Is there a gap in a qutrit chain with the moves 01 ↔ 02, 10 ↔ 20 and 12 ↔ 21?

Each site of an infinite chain has the states |0⟩, |1⟩, |2⟩, and H = Σhᵢ, where hᵢ acts on 2 consecutive sites as P₁ + P₂ + P₃, with orthogonal projectors on
P₁: |01⟩ − |02⟩
P₂: |10⟩ − 2|20⟩
P₃: 2|12⟩ + |21⟩
Bound Δ, the infimum of the positive spectrum over all finite defects and domain walls between zero-energy states.

All bounds are rounded outwards (lower ones down, upper ones up). The percentage width comes from the printed bounds.

The moves conserve the count N(1) + N(2). Up to period 3, the repeating patterns on which no term acts are 0, 1 and 2.

Upper bounds. H maps a finite defect in such patterns only to other shapes and positions of it, and any positive level among these is at least Δ (z is the Bloch phase per step, tried at ±1). A search of hundreds of defects for low levels gave these examples:
- …111 2 111… only hops, in steps of 1. On it 5H = 5 + 2z + 2z⁻¹. At z = −1 this is 1/5.
- …000 1 000… and …000 2 000… form a closed class, which stays in place. On it 10H = [[7,−9], [−9,13]]. Here the lowest level is (10 − 3√10)/10 ≤ 0.05132.
- …000 111 000… belongs to a closed class of 8 shapes, which stays in place. Here the lowest level is at most 0.0124226.

On 3 sites, h₁+h₂ splits the strings on which it acts into connected classes:
001 002 (and 1 more with this spectrum): [[1,−1], [−1,1]]/2, eigenvalues 0, 1
010 020: [[7,−9], [−9,13]]/10, characteristic polynomial 10x² − 20x + 1, eigenvalues (10 − 3√10)/10, (10 + 3√10)/10
011 012 021 022: [[5,0,−5,0], [0,13,4,−5], [−5,4,7,0], [0,−5,0,5]]/10, characteristic polynomial x(x − 1)(2x² − 4x + 1), eigenvalues 0, (2 − √2)/2, 1, (2 + √2)/2
101 102 201 202: [[7,−5,−4,0], [−5,7,0,−4], [−4,0,13,−5], [0,−4,−5,13]]/10, eigenvalues 0, 1 (×2), 2
110 120 210 220: [[1,−2,0,0], [−2,8,2,0], [0,2,2,−2], [0,0,−2,4]]/5, characteristic polynomial x(x − 1)(25x² − 50x + 8), eigenvalues 0, (5 − √17)/5, 1, (5 + √17)/5
112 121 211 (and 1 more with this spectrum): [[4,2,0], [2,5,2], [0,2,1]]/5, eigenvalues 0, 3/5, 7/5

Lower bounds. Let εₘ be the least nonzero level of m consecutive terms with open ends. Terms more than 1 apart commute, so their products are ≥ 0, and ‖h‖ ≤ 1. Squaring the block and adding its translates, as Knabe did, then gives Δ ≥ (mεₘ − 1)/(m − 1), which no length below makes positive. More flexibly, a semidefinite program makes Σᵢⱼhᵢhⱼ/(m − |i − j|) − γΣhᵢ/m + Y⊗1 − 1⊗Y ≥ 0 on the block, where Y acts on the excited states of m − 1 terms, within each class of strings that they connect. Over all translates Y cancels and only distant products are missing, so H² ≥ γH and Δ ≥ γ.
m | largest matrix | εₘ ≥ | in the class of | unknowns in Y | γ | seconds
2 | 4 | 0.0513 | 010 | 3 | fails (≈ −0.086) | 0.01
3 | 8 | 0.0513 | 0010 | 29 | 0.0104 | 0.05
4 | 16 | 0.0124 | 01110 | 195 | 0.0124224 | 0.1
5 | 32 | 0.0124 | 001110 | – | not run | 0.05
6 | 64 | 0.0124 | 0001110 | – | not run | 0.1
7 | 128 | 0.0124 | 00001110 | – | not run | 0.4

What mattered at m = 4. Each version of that inequality is limited by a worst block state (uncertified), whose products at distance 0, 1, … add up to about the best γ, in units of its energy. With Y = 0 it has 12, 24, 38, 26% of its energy on successive terms, whereas Y forces equal shares.
version | % of its energy in the leading parts of h | products by distance | γ
Y = 0 | P₃: 62, P₂: 26, P₁: 12 | 1.000, −1.322, 0.009, 0.002 | none
no products beyond distance 1 | P₃: 50, P₂: 29, P₁: 21 | 1.000, −1.086 | none
full | P₃: 62, P₂: 26, P₁: 12 | 1.0000, −0.9945, 0.0056, 0.0013 | 0.0124224

So 0.0124224 ≤ Δ ≤ 0.0124226, a width of 0.0016% of the upper bound.